Hydrogen in a spherical cavity: Temple and Lehmann bounds

In atomic units, H = −½∇² − 1/r acts in the 3D continuum region r < 6, with ψ = 0 at r = 6. Enclose E, the second level with ℓ = 2. Levels are counted within that sector.

Bounds, including intermediate ones, are rounded outwards (lower ones down, upper ones up). Gaps and percentages come from the printed numbers.

If E < ρ ≤ E₃, the third level, then (H − E)(H − ρ) ≥ 0. That gives Temple's E ≥ ⟨H⟩ − variance/(ρ − ⟨H⟩) whenever ⟨H⟩ < ρ. Removing the wall at r = 6 lowers every level, to the Coulomb level n = 2 + 3 = 5, so E₃ ≥ −1²/(2·5²) = −0.02000. A share 0.16 of the kinetic energy holds −1/r above its level n = 3, −(1/18)/0.16. The other 0.84 sees the empty cavity, whose third level exceeds 2.109, so E₃ ≥ 0.84·2.109 − (1/18)/0.16 ≥ 1.424. The tangent 1/r ≤ (9/8)/r² + 2/9 turns the empty cavity's Bessel order 5/2 into 2. That function's third positive zero exceeds 11.619, so E₃ ≥ 11.619²/72 − 2/9 ≥ 1.652. Rounding down, take ρ = 1.65.

Put r = 6x and write the radial function as r² f(x). On 0 < x < 1,
  Hf = [−x f″ − 6f′ − 12f]/(72x).
The measure is x⁶ dx, and f needs f(1) = 0. The first three basis functions are
  f₁ = 1 − x,  Hf₁ = −(1/12)/x + 1/6
  f₂ = x − x²,  Hf₂ = −(1/12)/x + 1/36 + (1/6)x
  f₃ = x² − x³,  Hf₃ = −7/36 + (1/6)x + (1/6)x²
i, j | ⟨fᵢ, fⱼ⟩ | ⟨fᵢ, Hfⱼ⟩ | ⟨Hfᵢ, Hfⱼ⟩
1, 1 | 1/252 | 1/1008 | 11/15120
1, 2 | 1/360 | 5/6048 | 19/22680
2, 2 | 1/495 | 17/22680 | 13/12960
1, 3 | 1/495 | 1/1440 | 11/12096
2, 3 | 1/660 | 19/28512 | 607/544320
3, 3 | 1/858 | 1/1620 | 541/427680

The 2×2 secular equation 3024ε² − 3880ε + 605 = 0 has roots 0.18165 and 1.1015 (rounded up), so E ≤ 1.1015. Lehmann's vector, which maximizes the Temple bound, is near
  f = 2f₁ − f₂ = 2 − 3x + x²,
  Hf = −(1/12)/x + 11/36 − (1/6)x,
with ⟨H⟩ = 88/423 ≈ 0.2080 and variance 0.03961. Subtracting 0.03961/1.442 ≈ 0.0275 gives E ≥ 0.1805.
The 3×3 secular equation 18144ε³ − 64152ε² + 48246ε − 6721 = 0 has roots 0.18036, 0.80551 and 2.5499 (rounded up), so E ≤ 0.80551. Lehmann's vector is near
  f = 12f₁ − 30f₂ + 17f₃ = 12 − 42x + 47x² − 17x³,
  Hf = (3/2)/x − 77/36 − (13/6)x + (17/6)x²,
with ⟨H⟩ = 13741/16956 ≈ 0.81039 and variance 0.01572. Subtracting 0.01572/0.8396 ≈ 0.01872 gives E ≥ 0.7916.

More polynomials close the gap, which is given relative to Δ = E₃ − E ≈ 0.914:
functions | Ritz upper | Temple with Ritz's vector | Lehmann lower | gap/Δ | seconds
2 | 1.11 | −1.45 | 0.18 | 1.0 | 0.002
3 | 0.806 | 0.756 | 0.792 | 0.015 | 0.003
4 | 0.805 | 0.777 | 0.793 | 0.013 | 0.004
5 | 0.80207 | 0.80050 | 0.80181 | 2.8e-4 | 0.005
7 | 0.8020129 | 0.8020034 | 0.8020101 | 3.1e-6 | 0.008
9 | 0.8020126587 | 0.8020126406 | 0.8020126532 | 6.0e-9 | 0.01

The lower bound that each floor gives, with three functions (the last is min Hψ/ψ for a polynomial with two nodes):
floor | ρ | Lehmann
free atom | −0.02 | no bound
shared kinetic energy | 1.424 | 0.7852
inverse-square tangent | 1.652 | 0.7922
local energy | 1.716 | 0.7935
At ρ = 1.65, raising the lower bound from 0.792 to 0.8020126532 closes 72% of the 3-function gap.

Local-energy bounds on the lowest level at four values of ℓ:
ℓ | lower | upper
0 | −0.49928 | −0.49927
1 | −0.05556 | −0.05555
2 | 0.18034 | 0.18035
3 | 0.42150 | 0.42151
So E lies above the lowest levels of ℓ = 0, 1, 2 and 3.